N-representability conditions along a potential curve: starting from 6 electrons in 5 orbitals of formyl cyanide with its C2–C3 bond stretched to 1.65 Å

We compare three geometries.
A. Formyl cyanide (C₂HNO, SMILES O=CC#N, with its heavy atoms numbered from the left), with its C2–C3 bond stretched from 1.45 to 1.65 Å. It lies in the xy plane. Bond lengths in Å: C3–N 1.14.
B. Formyl cyanide, with its C2–C3 bond stretched from 1.45 to 2.75 Å. It lies in the xy plane. Bond lengths in Å: O–C2 1.20; C3–N 1.14.
C. Formyl cyanide, with its C2–C3 bond stretched from 1.45 to 3.35 Å. It lies in the xy plane. Bond lengths in Å: O–C2 1.20; C3–N 1.14.

We keep 6 electrons in 5 atom-centred combinations of RHF/6-31G orbitals, and freeze the other 22. They are 1 = sp(C2→C3), 2 = sp(C3→C2), 3 = p(O), 4 = pz(C3), 5 = pz(N). At B, 1 = p(C2→C3). At C, 1 = p(C2→C3).

H = Σ h_pq E_pq + ½ Σ (pq|rs)(E_pq E_rs − δ_qr E_ps), where E_pq = a_p†a_q + b_p†b_q, and a and b annihilate up and down electrons. Our bounds are for this finite model, defined by these rounded integrals, with h_pq = h_qp, (pq|rs) = (qp|rs) = (rs|pq) and all others zero. All energies are in millihartree. H leaves out the nuclear repulsion and the frozen electrons' energy, which change with the geometry, so only the gaps can be compared between geometries. Each integral is given at A/B/C.
h11 = −2284/−1839/−1684, h22 = −2488/−2114/−2001, h33 = −2228/−1989/−1897, h44 = −2173/−1882/−1805, h55 = −1706/−1570/−1523, h12 = −352/−69/−51, h13 = 125/151/169, h23 = −11/−8/−17, h45 = −173/−175/−175
(11|11) = 789/652/632, (11|22) = 467/273/216, (11|33) = 361/354/360, (11|44) = 353/219/177, (11|55) = 211/154/133, (22|22) = 792/625/600, (22|33) = 239/175/154, (22|44) = 618/547/536, (22|55) = 322/296/292, (33|33) = 798/828/823, (33|44) = 206/147/128, (33|55) = 146/112/100, (44|44) = 634/628/627, (44|55) = 372/371/371, (55|55) = 750/749/746
(12|12) = 11/6/4, (13|13) = 4/4/5, (14|14) = 3/1/1, (15|15) = 1/1/1, (23|23) = 1/1/1, (24|24) = 87/82/82, (25|25) = 2/2/2, (45|45) = 6/6/6
(11|12) = −6/−21/−20, (11|13) = 13/1/1, (11|23) = −2/0/−3, (11|45) = −7/−3/−2, (22|12) = 7/−1/3, (22|13) = 9/4/3, (22|23) = −10/−8/−3, (22|45) = −19/−16/−15, (33|12) = −11/−14/−17, (33|13) = 2/6/5, (33|23) = −11/−7/−9, (33|45) = −3/−1/−1, (44|12) = −1/−3/2, (44|13) = 6/4/3, (44|23) = −6/−7/−2, (44|45) = −10/−9/−9, (55|12) = −2/−4/−2, (55|13) = 3/3/4, (55|23) = −1/−2/−1, (55|45) = −16/−16/−16
(12|13) = 1/0/−1, (12|23) = 0/1/1, (12|45) = 0/1/0, (13|23) = −1/−1/−1, (14|24) = 5/3/3, (14|25) = −1/0/0, (15|24) = 2/1/1, (24|25) = −9/−8/−8, (24|34) = 0/−1/0

We want one set of conditions that bounds the energy E of the lowest singlet well at all three geometries. Which are needed where? The variational 2-RDM (two-electron reduced density matrix) lower bound, or bootstrap, is a semidefinite program. Its unknowns are the one- and two-body moments (expectation values), and it minimizes ⟨H⟩ under conditions that the true state meets. The moments that it finds, the minimizer, need not be those of any state. They can be taken real, and averaged over spin rotations and the changes of orbitals' signs that leave H unchanged. We start with the sum rules ⟨N⟩ = 6, ⟨E_pq N⟩ = 6⟨E_pq⟩ and ⟨S²⟩ = 0, and with ⟨O†O⟩ ≥ 0 for every O that removes two electrons (the P condition), adds two (Q) or moves one (G). At each step we try further conditions, going on to larger ones, up to a limit, if none gains much. We shortlist them by their results, and from that list keep the cheapest that lowers the largest gap at least three quarters as much as the best.

For orbital 1, say, α1 = a1†a1, β1 = b1†b1, α1′ = 1 − α1, n1 = E11, m1 = 2 − n1, q1 = n1 − 1, and S1 is its spin. Numbers are computed in floating point unless they are called proved. Proved bounds are rounded outwards. Unproved energies and gains can be off by 1 in their last digit, as we round them so that they add up. Working uses the printed numbers, an expectation value given without working uses the unrounded moments, and a 0 may be a small number rounded.

The upper bounds come from trial states. Their main configurations are given as the number of electrons in each orbital, with their weights rounded down.
At A, the lowest singlet eigenvector is at −9076.700, with 11211 36.1%, 02211 16.2%, 11202 8.7%, 20211 8.7%, 11220 8.5%, 02202 4.7%.
At B, the lowest singlet eigenvector is at −7733.899, with 11211 22.8%, 12111 17.4%, 02211 16.3%, 21111 8.2%, 12102 6.5%, 02202 5.7%.
At C, the lowest singlet eigenvector is at −7402.447, with 12111 22.7%, 02211 17.0%, 11211 16.9%, 12102 8.8%, 21111 7.2%, 02202 6.3%.

Step 1. P, Q and G leave gaps of 2.175, 4.384 and 4.591.

We look at A. We show a few of the moments, rounded, in units of 10⁻⁴. We mostly pick ones that differ a lot from the trial state's, or that a test below depends on.
moment | meaning | trial state | minimizer
S1·S2 | spin correlation of sp(C2→C3) and sp(C3→C2) | −3995 | −4053
S1·S4 | spin correlation of sp(C2→C3) and pz(C3) | −218 | −243
S1·S5 | spin correlation of sp(C2→C3) and pz(N) | 201 | 241
S2·S4 | spin correlation of sp(C3→C2) and pz(C3) | 224 | 261
S4·S5 | spin correlation of pz(C3) and pz(N) | −5024 | −5068
E41E42 | electrons from sp(C2→C3) to pz(C3) and from sp(C3→C2) to pz(C3) | −48 | −218
E42E52 | electrons from sp(C3→C2) to pz(C3) and from sp(C3→C2) to pz(N) | 84 | 277
Against the trial state, the minimizer changes the terms of H that move no electrons by −4.09. Among the others, it saves most on moving two electrons from sp(C3→C2) to pz(C3) and pz(N) (−0.35), then two electrons from sp(C2→C3) and sp(C3→C2) to pz(C3) (−0.17).

To find the numbered tests, we scan thousands of simple inequalities at the minimizer, and pick a few that it breaks, favouring short ones with a large estimated gain.

Erdahl's T2 condition is ⟨O†O + OO†⟩ ≥ 0 for any sum O of products of a creator followed by two annihilators. The three-body terms cancel.
(1) This tests the spins and occupations of sp(C3→C2), pz(C3) and pz(N) with the T2 operators u = b4†a4a5 and v = b2†a2a5, writing (u,v) for ⟨u†v + vu†⟩.
(u,u) = ⟨α4β4′α5 + α4′β4α5′⟩ = ⟨β4 − α4β4 + α4α5 − β4α5⟩ = 4905 − 1526 + 2 − 3381 = 0
(v,v) = ⟨α2β2′α5 + α2′β2α5′⟩ = ⟨β2 − α2β2 + α2α5 − β2α5⟩ = 5806 − 2878 + 2933 − 3108 = 2753
(u,v) = ⟨−a2†b4†b2a4⟩ = 174
For O = 17u − v, (O,O) = 289(0) + 2753 − 34(174) = −3163, which is impossible. The trial state gives 1262. Mixing in 3163/4425 ≈ 71% of the trial state would repair it, so alone it can close at most that much of the gap.

We look at B.
moment | meaning | trial state | minimizer
q1q4 | excess electrons in p(C2→C3) times excess electrons in pz(C3) | 256 | 303
q2q4 | excess electrons in sp(C3→C2) times excess electrons in pz(C3) | −717 | −881
S1·S4 | spin correlation of p(C2→C3) and pz(C3) | −250 | −288
S2·S4 | spin correlation of sp(C3→C2) and pz(C3) | 301 | 384
E42² | a pair from sp(C3→C2) to pz(C3) | −214 | −445
Against the trial state, the minimizer changes the terms of H that move no electrons by −7.79. Among the others, it saves most on moving a pair from sp(C3→C2) to pz(C3) (−1.90).

(2) X = β4 + β5 − α1 takes integer values, so X(X − 1) ≥ 0.
⟨½X(X − 1)⟩ = ⟨α1 − α1β4 − α1β5 + β4β5⟩ = 4536 − 2252 − 2319 + 25 = −10, which is impossible. The trial state gives 10.2. So alone it can close at most 10/20.2 ≈ 50% of the gap.

We look at C.
moment | meaning | trial state | minimizer
m2q4 | holes in sp(C3→C2) times excess electrons in pz(C3) | 1 | 170
S1·S2 | spin correlation of p(C2→C3) and sp(C3→C2) | −1834 | −1938
S2·S4 | spin correlation of sp(C3→C2) and pz(C3) | 232 | 324
E42² | a pair from sp(C3→C2) to pz(C3) | −276 | −547
E31q4 | an electron from p(C2→C3) to p(O), times excess electrons in pz(C3) | 824 | 936
Against the trial state, the minimizer changes the terms of H that move no electrons by −9.25. Among the others, it saves most on moving a pair from sp(C3→C2) to pz(C3) (−2.22).

(3) X = β1 + α2′ + β3 − β2′ − 1 takes integer values, so X(X − 1) ≥ 0.
⟨½X(X − 1)⟩ = ⟨1 − β1 − α2′ + 2 β2′ − β3 + β1α2′ − β1β2′ + β1β3 − α2′β2′ + α2′β3 − β2′β3⟩ = 10000 − 4451 − 1943 + 2(1943) − 7472 + 638 − 1931 + 1923 − 110 + 1372 − 1926 = −14, which is impossible. The trial state gives 23.2. So alone it can close at most 14/37.2 ≈ 38% of the gap.

(4) This tests the amplitude for moving an electron from p(C2→C3) to p(O) with the T2 operators u = b1†a4a5, v = b3†a4a5 and w = b5†a2a4.
(u,u) = ⟨β1′α4α5 + β1α4′α5′⟩ = ⟨β1 − β1α4 − β1α5 + α4α5⟩ = 4451 − 2149 − 2342 + 29 = −11, which is already impossible
(v,v) = ⟨β3′α4α5 + β3α4′α5′⟩ = ⟨β3 − β3α4 − β3α5 + α4α5⟩ = 7472 − 3460 − 4033 + 29 = 8
(w,w) = ⟨α2α4β5′ + α2′α4′β5⟩ = ⟨α4 − α2′α4 + α2′β5 − α4β5⟩ = 4518 − 906 + 863 − 3321 = 1154
(u,v) = ⟨b3†b1 − b3†b1α4 − b3†b1α5⟩ = −3566 − (−1500) − (−2042) = −24
(u,w) = ⟨a5†b5†b1a2⟩ = −124
(v,w) = ⟨a5†b5†b3a2⟩ = −80
For O = 9u + 6v + w, (O,O) = 81(−11) + 36(8) + 1154 + 108(−24) + 18(−124) + 12(−80) = −5233, which is impossible. The trial state gives 1431.

T1 is like T2, but for products of three annihilators. Braces limit O to some orbitals. Three sets in braces give the orbitals for each of O's three factors. Doublet or quartet limits O to that spin. We can ask that a few orbitals have a positive reduced density matrix, with only the electron numbers and spins that the other orbitals can complete. Its higher moments are new unknowns, shared with any other condition on those orbitals.
A condition's cost is its number of Lagrange multipliers: one for an equation or inequality, and r(r + 1)/2 for each spin block with r rows, which makes 1000 for P, Q and G. Its gain is the rise in the bound when we add it and solve again.
To search for good orbitals for a type of condition, we estimate the gains of many choices at one geometry, solve with up to three of the most promising, and list the best at that geometry. Other candidates may just take the orbitals of a numbered test. In all we solve with 23 conditions, and list 13.
condition | cost | gain at A | gain at B | gain at C | largest gap
(1) alone | 1 | 0.388 | 0.168 | 0.181 | 4.410
(2) alone | 1 | 0.006 | 0.108 | 0.071 | 4.520
(3) alone | 1 | 0.000 | 0.017 | 0.069 | 4.522
quartet T2 on {4,5} | 3 | 0.000 | 0.000 | 0.002 | 4.589
(3) for every choice of orbitals | 30 | 0.000 | 0.017 | 0.069 | 4.522
T1 on {2,4,5} | 37 | 0.593 | 2.018 | 2.313 | 2.366
T2 on {4,5} | 39 | 0.000 | 0.000 | 0.002 | 4.589
quartet T1 | 55 | 0.000 | 0.000 | 0.000 | 4.591
(1) for every choice of orbitals | 60 | 0.388 | 0.168 | 0.181 | 4.410
quartet T2 on {4,5}†{1,4,5}{3,4,5} | 78 | 0.250 | 1.025 | 1.018 | 3.573
density matrix of {1,4,5} | 91 | 0.765 | 0.587 | 0.467 | 4.124
T2 on {1,3,5}†{4}{2,5} | 99 | 0.441 | 1.365 | 1.236 | 3.355
quartet T2 on {1,2,3,4,5}†{2,5}{4,5} | 120 | 1.159 | 2.472 | 2.344 | 2.247
We keep T1 on {2,4,5}, and the gaps become 1.582, 2.366 and 2.278.

Step 2. The largest gap is at B.
moment | meaning | trial state | minimizer
S1·S4 | spin correlation of p(C2→C3) and pz(C3) | −250 | −294
S2·S4 | spin correlation of sp(C3→C2) and pz(C3) | 301 | 343
E42² | a pair from sp(C3→C2) to pz(C3) | −214 | −286
E31q4 | an electron from p(C2→C3) to p(O), times excess electrons in pz(C3) | 619 | 664
E42E52 | electrons from sp(C3→C2) to pz(C3) and from sp(C3→C2) to pz(N) | 243 | 341

(5) This tests the amplitude for moving an electron from p(C2→C3) to p(O) with the T2 operators u = b1†a4a5, v = b3†a4a5 and w = b4†a2a5.
(u,u) = ⟨β1′α4α5 + β1α4′α5′⟩ = ⟨β1 − β1α4 − β1α5 + α4α5⟩ = 4524 − 2247 − 2307 + 29 = −1, which is already impossible
(v,v) = ⟨β3′α4α5 + β3α4′α5′⟩ = ⟨β3 − β3α4 − β3α5 + α4α5⟩ = 7917 − 3746 − 4176 + 29 = 24
(w,w) = ⟨α2β4′α5 + α2′β4α5′⟩ = ⟨β4 − α2β4 + α2α5 − β4α5⟩ = 4637 − 3286 + 4017 − 3350 = 2018
(u,v) = ⟨b3†b1 − b3†b1α4 − b3†b1α5⟩ = −3240 − (−1397) − (−1825) = −18
(u,w) = ⟨−a4†b4†b1a2⟩ = 60
(v,w) = ⟨−a4†b4†b3a2⟩ = 29
For O = 20u + 10v − w, (O,O) = 400(−1) + 100(24) + 2018 + 400(−18) − 40(60) − 20(29) = −6162, which is impossible. The trial state gives 4022.

We solve with 20 conditions, and list 9.
condition | cost | gain at A | gain at B | gain at C | largest gap
T2 on {1,2,3}†{4}{5} | 27 | 0.006 | 0.119 | 0.074 | 2.247
T1 on {1,2,3} | 37 | 0.086 | 0.455 | 0.642 | 1.911
T2 on {1,2} | 39 | 0.000 | 0.000 | 0.000 | 2.366
quartet T2 on {1,4,5} | 45 | 0.026 | 0.016 | 0.001 | 2.350
quartet T1 | 55 | 0.000 | 0.000 | 0.000 | 2.366
density matrix of {2,4,5} | 91 | 1.138 | 1.264 | 1.181 | 1.102
T2 on {1,3,4}†{5}{2,4} | 99 | 0.011 | 0.147 | 0.100 | 2.219
T1 on {1,2,3,5} | 220 | 0.251 | 0.471 | 0.652 | 1.895
quartet T2 on {1,2,3,4}†{1,4,5}{2,4,5} | 300 | 1.200 | 1.184 | 0.851 | 1.427
We keep the density matrix of {2,4,5}, and the gaps become 0.444, 1.102 and 1.097.

Step 3. The largest gap is at B.
moment | meaning | trial state | minimizer
q1q5 | excess electrons in p(C2→C3) times excess electrons in pz(N) | −264 | −236
q3q4 | excess electrons in p(O) times excess electrons in pz(C3) | −272 | −192
q3q5 | excess electrons in p(O) times excess electrons in pz(N) | 279 | 181
E21 | an electron from p(C2→C3) to sp(C3→C2) | 6807 | 6813
E51E52 | electrons from p(C2→C3) to pz(N) and from sp(C3→C2) to pz(N) | −84 | −132

(6) This tests the amplitude for moving a pair from pz(C3) to pz(N) with the T2 operators u = b1†a4a5, v = b5†a2a4 and w = b4†a2a5.
(u,u) = ⟨β1′α4α5 + β1α4′α5′⟩ = ⟨β1 − β1α4 − β1α5 + α4α5⟩ = 7
(v,v) = ⟨α2α4β5′ + α2′α4′β5⟩ = ⟨β5 + α2α4 − α2β5 − α4β5⟩ = 1267
(w,w) = ⟨α2β4′α5 + α2′β4α5′⟩ = ⟨β4 − α2β4 + α2α5 − β4α5⟩ = 2051
(u,v) = ⟨a5†b5†b1a2⟩ = −66
(u,w) = ⟨−a4†b4†b1a2⟩ = 49
(v,w) = ⟨−a5†b5†b4a4⟩ = −1574
For O = 8u + 3v + 2w, (O,O) = 64(7) + 9(1267) + 4(2051) + 48(−66) + 32(49) + 12(−1574) = −433, which is impossible. The trial state gives 759.

We solve with 14 conditions, and list 7.
condition | cost | gain at A | gain at B | gain at C | largest gap
(6) with any coefficients | 6 | 0.000 | 0.015 | 0.001 | 1.096
T1 on {1,2,3} | 37 | 0.046 | 0.313 | 0.341 | 0.789
T2 on {1,2} | 39 | 0.000 | 0.000 | 0.000 | 1.102
quartet T1 | 55 | 0.000 | 0.000 | 0.000 | 1.102
quartet T2 on {1,2,4,5}†{2,5}{4,5} | 78 | 0.036 | 0.103 | 0.022 | 1.075
T2 on {1,4,5}†{2,4}{2,5} | 276 | 0.000 | 0.031 | 0.003 | 1.094
quartet T2 on {1,2,4,5} | 300 | 0.159 | 0.225 | 0.164 | 0.933
We keep T1 on {1,2,3}, and the gaps become 0.398, 0.789 and 0.756.

Step 4. The largest gap is at B.
moment | meaning | trial state | minimizer
S1·S5 | spin correlation of p(C2→C3) and pz(N) | 216 | 274
S3·S4 | spin correlation of p(O) and pz(C3) | −97 | −56
S3·S5 | spin correlation of p(O) and pz(N) | 85 | 38
E21 | an electron from p(C2→C3) to sp(C3→C2) | 6807 | 6814
E42² | a pair from sp(C3→C2) to pz(C3) | −214 | −250

We solve with 22 conditions, and list 9.
condition | cost | gain at A | gain at B | gain at C | largest gap
T1 on {1,2,4} | 37 | 0.000 | 0.000 | 0.000 | 0.789
T2 on {1,2} | 39 | 0.000 | 0.000 | 0.000 | 0.789
quartet T1 | 55 | 0.000 | 0.000 | 0.000 | 0.789
T2 on {1,2}†{1,2}{4,5} | 172 | 0.071 | 0.084 | 0.103 | 0.705
T1 on {1,2,4,5} | 220 | 0.049 | 0.033 | 0.044 | 0.756
quartet T2 on {1,2,4,5} | 300 | 0.117 | 0.182 | 0.261 | 0.607
T2 on {1,2,3} | 423 | 0.021 | 0.055 | 0.112 | 0.734
quartet T2 on {1,2,3,4,5}†{1,4,5}{2,4,5} | 465 | 0.244 | 0.389 | 0.433 | 0.400
density matrix of {1,2,3,5} | 475 | 0.287 | 0.646 | 0.690 | 0.143
We keep the density matrix of {1,2,3,5}, and the gaps become 0.111, 0.143 and 0.066.

T2′ extends T2 by letting each of its two squares add its own single annihilators, on any of the same orbitals, to O.
The non-parallelity error, the largest gap less the smallest, has gone from 2.416 to 0.077. For comparison, P, Q and G would leave 0.142, 0.639 and 0.575 with all of T1 at a cost of 875, or 0.006, 0.063 and 0.071 with all of T2′ at a cost of 10455.

For the conditions that we kept, the Lagrange multipliers write H as a constant plus terms with nonnegative expectation values (a sum-of-squares certificate, too long to print). Rounding them and the trial states, checking in exact arithmetic and rounding the result outwards proves −9076.811 ≤ E(A) ≤ −9076.700, −7734.043 ≤ E(B) ≤ −7733.899 and −7402.514 ≤ E(C) ≤ −7402.446.
Evaluating the certificate in the trial state shows where the remaining gap at B is, rounded so as to add up: 0.011 in Q, 0.028 in G, 0.049 in the density matrix of {2,4,5} and 0.055 in the density matrix of {1,2,3,5}. The other conditions have under 0.001 each.